BH₃⁷⁺ as two crossed pairs: a lower bound from the local energy of a combination of Slater functions

An electron moves around these fixed nuclei, with positions (x, y, z) in bohr:
  1: charge 5 at (0.004, 0, 0.005)
  2: charge 1 at (−0.136, 0.14, −0.331)
  3: charge 1 at (−0.136, −0.14, −0.331)
  4: charge 1 at (−0.276, 0, 0.005)
E is the ground-state energy. In atomic units, without the constant repulsion between the nuclei, H = −∇²/2 + V, where V is the sum over the nuclei of −(charge)/(distance from the nucleus). Write Δ for ∇².
A variational calculation with many Gaussians gives E ≈ −20.872 (computed). The task is to prove a lower bound without a basis set.

Terms that are alike share a coefficient, and are written as sums:
  Σ is over all the nuclei
  Σ_A is over nucleus 1
  Σ_B is over nuclei 2 and 3
  Σ_C is over nucleus 4
  Σ_K is over the pair (1, 4), 0.28 apart
  Σ_L is over the pair (2, 3), 0.28 apart
  Σ_M is over the pairs (1, 2) and (1, 3), 0.39 apart
  Σ_N is over the pairs (2, 4) and (3, 4), 0.39 apart
  Σ_T is over the triple (1, 2, 3)
Inside a sum, a, b and d are the electron's distances from the first, second and third nucleus. So |∇a| = 1 and Δa = 2/a, and c = ∇a·∇b is the cosine of the angle between the directions to the two nuclei. Also r² = x² + y² + z².

For a positive function P, which may have cusps but no kink across a surface, the local energy of φ = P is
  W = Hφ/φ = V − ΔP/(2P).
For any state ψ, integration by parts gives ⟨ψ|H − W|ψ⟩ = ∫|∇ψ − ψ∇φ/φ|²/2 ≥ 0, so E ≥ inf W (Barta's inequality). If P is a linear combination of fixed functions, W ≥ a given bound is one linear constraint on the coefficients for each point, so the best bound comes from linear programs, and needs no integrals. Only a few constraints are active. Adding a multiple of f to P changes W at the rate ((V − W)f − Δf/2)/P. The sum of these rates, weighted by the active constraints' Lagrange multipliers, is the rate at which the best bound starts to change, so it gives the coefficient's sign. The exception is an f that outgrows P far away, as a negative coefficient would then make P negative. Limits are for ε → 0⁺. Where W diverges, the constraint is that its leading coefficient is not negative, and the rates are those of that coefficient. The rates use the printed coefficients. Multipliers and optimized values are only computed. The multipliers add up to 1, apart from those where W diverges, and negligible ones are left out. “Proved” means that P > 0 and W ≥ the bound were verified for all configurations by interval arithmetic on boxes, with 1/r as a coordinate far away, and with each pole bounded through its coefficient. Proved bounds are rounded down, and the gaps and their percentages come from the bounds and E as printed.

Far away, W tends to −k²/2 if P falls off as exp(−kr), so the bound can only approach E if k ≤ √(−2E) ≈ 6.46. Start with equal orbitals on all the nuclei, P = Σ(exp(−6.2a)). At a nucleus, W has a pole with coefficient 6.2/P minus the charge. For one nucleus of each kind:
  nucleus 1: P ≈ 1.354, coefficient −0.421
  nucleus 2: P ≈ 1.354, coefficient 3.579
  nucleus 4: P ≈ 1.354, coefficient 3.579
A negative pole leaves W unbounded below, so this gives no bound.

Each new term comes from a scan of simple ones, with exponents and constants sized from the variational calculation. Every candidate in turn is added, with all the coefficients roughly optimized, and is set aside if that fails or makes them very large. One of the rest is picked by how close its bound comes to the computed E, with a penalty for a long formula. The other candidates shown are sampled afterwards, favouring those that gain, but leaving out any that beat it or nearly tie. Pairs of the candidates shown are tried too, though some may be skipped. A pair is kept only if it looks clearly better than those tried that include the term picked and have no tiny coefficient. The search also tries dropping a term that it added earlier. These tries are reported only when they are adopted.

Round 1. About 150 candidates are tried for a term βf, including these:
  f = Σ_M(exp(−3.1a − 3.1b)), Δf = Σ_M((−6.2/a − 6.2/b + 19.22(1 + c)) exp(−3.1a − 3.1b)).
  f = exp(−10√(0.2 + r²)), Δf = (100r²/(0.2 + r²) + 10r²/((0.2 + r²)√(0.2 + r²)) − 30/√(0.2 + r²)) exp(−10√(0.2 + r²)).
  f = Σ_M(exp(−6.2a)/(1 + b)), Δf = Σ_M((−12.4/(a(1 + b)) + 38.44/(1 + b) − 2/(b(1 + b)²) + 12.4c/(1 + b)² + 2/(1 + b)³) exp(−6.2a)).
  f = Σ_M((a − b) exp(−6.2a)), Δf = Σ_M((2/a − 12.4(a − b)/a − 2/b + 12.4(c − 1) + 38.44(a − b)) exp(−6.2a)).
  f = Σ_C(exp(−6.2a)), Δf = Σ_C((38.44 − 12.4/a) exp(−6.2a)).
  f = Σ_A(exp(−6.2a)/(1 + a)), Δf = Σ_A((−12.4/(a(1 + a)) + 38.44/(1 + a) − 2/(a(1 + a)²) + 12.4/(1 + a)² + 2/(1 + a)³) exp(−6.2a)).
  f = Σ_T((a + b + d) exp(−2.1a − 2.1b − 2.1d)).
With all the coefficients optimized again:
  f | best β | bound
  Σ_M(exp(−3.1a − 3.1b)) | −0.51 | −45.1
  exp(−10√(0.2 + r²)) | −17 | −39.3
  Σ_M(exp(−6.2a)/(1 + b)) | 4.5 | −24.5
  Σ_M((a − b) exp(−6.2a)) | −0.48 | −38.0
  Σ_C(exp(−6.2a)) | −0.93 | −33.6
  Σ_A(exp(−6.2a)/(1 + a)) | 5.5 | −28.6
  Σ_T((a + b + d) exp(−2.1a − 2.1b − 2.1d)) | no bound
Keep Σ_M(exp(−6.2a)/(1 + b)), so that P = Σ(exp(−6.2a)) + β Σ_M(exp(−6.2a)/(1 + b)).
With β = 4, E ≥ −24.5 is proved, which leaves a gap of 3.6 to the computed E.
At the optimum, the active constraint is:
  (1) (−0.18, 0.18, −0.02), 0.21 from nucleus 4: multiplier 1

Round 2. About 150 candidates are tried for a term γf, including these:
  f = Σ_A(exp(−10a)), Δf = Σ_A((100 − 20/a) exp(−10a)).
  f = Σ_L(exp(−5a − 5b)), Δf = Σ_L((−10/a − 10/b + 50 + 50c) exp(−5a − 5b)).
  f = Σ_M((a² − b²) exp(−20a)), Δf = Σ_M((−120a + 40b²/a + 400a² − 400b² + 80bc) exp(−20a)).
  f = Σ_N(ab exp(−3.1a − 3.1b)), Δf = Σ_N((2a/b + 2b/a − 6.2a(2 + c) − 6.2b(2 + c) + 2c + 19.22ab(1 + c)) exp(−3.1a − 3.1b)). It outgrows P far away, so γ ≥ 0.
With all the coefficients optimized again:
  f | rate at (1) | best γ | bound
  Σ_A(exp(−10a)) | −0.67 | −1.9 | −23.6
  Σ_L(exp(−5a − 5b)) | −0.27 | −0.41 | −24.4
  Σ_M((a² − b²) exp(−20a)) | 0.098 | 1.5 | −24.3
  Σ_N(ab exp(−3.1a − 3.1b)) | 0.018 | no gain (meaning under about 1% of what is left to gain)
Keep Σ_A(exp(−10a)), so that P = Σ(exp(−6.2a)) + β Σ_M(exp(−6.2a)/(1 + b)) + γ Σ_A(exp(−10a)).
With γ = −2 and β = 6.2, E ≥ −23.7 is proved, which leaves a gap of 2.8.
At the optimum, the active constraints are:
  (1) (−0.15, 0, 0.07), 0.14 from nucleus 4: multiplier 1
  (2) (0.004 + ε, 0, 0.005), on nucleus 1: the coefficient of 1/ε in W, multiplier 0.76

Round 3. About 150 candidates are tried for a term δf, including these:
  f = Σ_K((b − a) exp(−6.2b)), Δf = Σ_K((−2/a + 2/b − 12.4(b − a)/b + 12.4(c − 1) + 38.44(b − a)) exp(−6.2b)).
  f = Σ_T((a + b + d) exp(−2.1a − 2.1b − 2.1d)).
  f = Σ_K((a − b)² exp(−3.1a − 3.1b)), Δf = Σ_K((4(a − b)/a − 6.2(a − b)²/a − 4(a − b)/b − 6.2(a − b)²/b + 4(1 − c) + 19.22(1 + c)(a − b)²) exp(−3.1a − 3.1b)).
  f = Σ_N(a exp(−6.2b)), Δf = Σ_N((2/a − 12.4a/b + 38.44a − 12.4c) exp(−6.2b)). It outgrows P far away, so δ ≥ 0.
With all the coefficients optimized again:
  f | rates at (1), (2) | weighted sum | best δ | bound
  Σ_K((b − a) exp(−6.2b)) | 1.0, −0.0086 | 0.99 | 1.5 | −23.14
  Σ_T((a + b + d) exp(−2.1a − 2.1b − 2.1d)) | −0.23, −0.077 | −0.29 | no gain
  Σ_K((a − b)² exp(−3.1a − 3.1b)) | −0.34, 0.021 | −0.32 | −5.0 | −23.21
  Σ_N(a exp(−6.2b)) | 0.66, −0.083 | 0.60 | no gain
Keep Σ_K((b − a) exp(−6.2b)), so that P = Σ(exp(−6.2a)) + β Σ_M(exp(−6.2a)/(1 + b)) + γ Σ_A(exp(−10a)) + δ Σ_K((b − a) exp(−6.2b)).
With δ = 1.5, γ = −0.9 and β = 3, E ≥ −23.2 is proved, which leaves a gap of 2.3.
At the optimum, the active constraints are:
  (1) (−0.12, 0.32, −0.02), 0.34 from nucleus 1: multiplier 0.9
  (2) (−0.41, 0, −0.13), 0.19 from nucleus 4: multiplier 0.1
  (3) (0.004 + ε, 0, 0.005), on nucleus 1: the coefficient of 1/ε in W, multiplier 0.71

Round 4. So far k = 6.2. Try other values in P = Σ(exp(−ka)) + β Σ_M(exp(−ka)/(1 + b)) + γ Σ_A(exp(−10a)) + δ Σ_K((b − a) exp(−kb)), optimizing the coefficients for each:
  k = 4.6: set aside (meaning that the optimization failed, or made a coefficient far larger)
  k = 5.1: −24.46
  k = 5.6: −23.05
  k = 6: −22.81
  k = 6.2: −23.14
  k = 6.4: −23.80
Keep k = 6, so that P = Σ(exp(−6a)) + β Σ_M(exp(−6a)/(1 + b)) + γ Σ_A(exp(−10a)) + δ Σ_K((b − a) exp(−6b)).
With δ = 1.56, γ = −0.56 and β = 2.7, E ≥ −22.87 is proved, which leaves a gap of 2.0.
At the optimum, the active constraints are:
  (1) (−0.19, 0, −0.15), 0.18 from nucleus 4: multiplier 0.89
  (2) (−0.4, 0, −0.08), 0.15 from nucleus 4: multiplier 0.11
  (3) (0.004 + ε, 0, 0.005), on nucleus 1: the coefficient of 1/ε in W, multiplier 0.83

Round 5. About 150 candidates are tried for a term ηf, including these:
  f = Σ_N(exp(−3a − 6b)), Δf = Σ_N((−6/a − 12/b + 45 + 36c) exp(−3a − 6b)).
  f = Σ_B(exp(−6a)/(1 + a)), Δf = Σ_B((−12/(a(1 + a)) + 36/(1 + a) − 2/(a(1 + a)²) + 12/(1 + a)² + 2/(1 + a)³) exp(−6a)).
  f = Σ_C(exp(−6a)/(1 + a)), Δf = Σ_C((−12/(a(1 + a)) + 36/(1 + a) − 2/(a(1 + a)²) + 12/(1 + a)² + 2/(1 + a)³) exp(−6a)).
  f = Σ_M(ab exp(−5a − 5b)), Δf = Σ_M((2a/b + 2b/a − 10a(2 + c) − 10b(2 + c) + 2c + 50ab(1 + c)) exp(−5a − 5b)).
  f = Σ_N((a − b) exp(−6a)), Δf = Σ_N((2/a − 2/b − 24 + 12b/a + 36a − 36b + 12c) exp(−6a)).
With all the coefficients optimized again:
  f | rates at (1), (2), (3) | weighted sum | best η | bound
  Σ_N(exp(−3a − 6b)) | 4.7, 6.2, −0.12 | 4.8 | 0.091 | −22.73
  Σ_B(exp(−6a)/(1 + a)) | −1.2, −1.1, −0.15 | −1.3 | −0.76 | −22.04
  Σ_C(exp(−6a)/(1 + a)) | 0.50, 8.8, −0.15 | 1.3 | 0.52 | −22.69
  Σ_M(ab exp(−5a − 5b)) | 0.065, 0.056, −0.023 | 0.045 | 13 | −22.54
  Σ_N((a − b) exp(−6a)) | 3.0, 1.9, −0.022 | 2.9 | 0.84 | −22.40
Keep Σ_B(exp(−6a)/(1 + a)), so that P = Σ(exp(−6a)) + β Σ_M(exp(−6a)/(1 + b)) + γ Σ_A(exp(−10a)) + δ Σ_K((b − a) exp(−6b)) + η Σ_B(exp(−6a)/(1 + a)).
With η = −0.76, δ = 1.7, γ = −0.45 and β = 1.92, E ≥ −22.06 is proved, which leaves a gap of 1.2.

So far, P = Σ(exp(−6a)) + 1.92 Σ_M(exp(−6a)/(1 + b)) − 0.45 Σ_A(exp(−10a)) + 1.7 Σ_K((b − a) exp(−6b)) − 0.76 Σ_B(exp(−6a)/(1 + a))
gives E ≥ −22.06. The gap is 5.7% of the binding energy, −E.

The search went further. Those steps are left out, as each gained little or was not proved, but they did lead to a better bound. The best one proved is E ≥ −21.97, which leaves a gap of 1.1, and comes from
  P = Σ(exp(−6a)) + 2.9 Σ_M(exp(−6a)/(1 + b)) − 0.6 Σ_A(exp(−10a)) + 1.56 Σ_K((b − a) exp(−6b)) − 0.7 Σ_B(exp(−6a)/(1 + a)) + 5 Σ_M(ab exp(−5a − 5b)).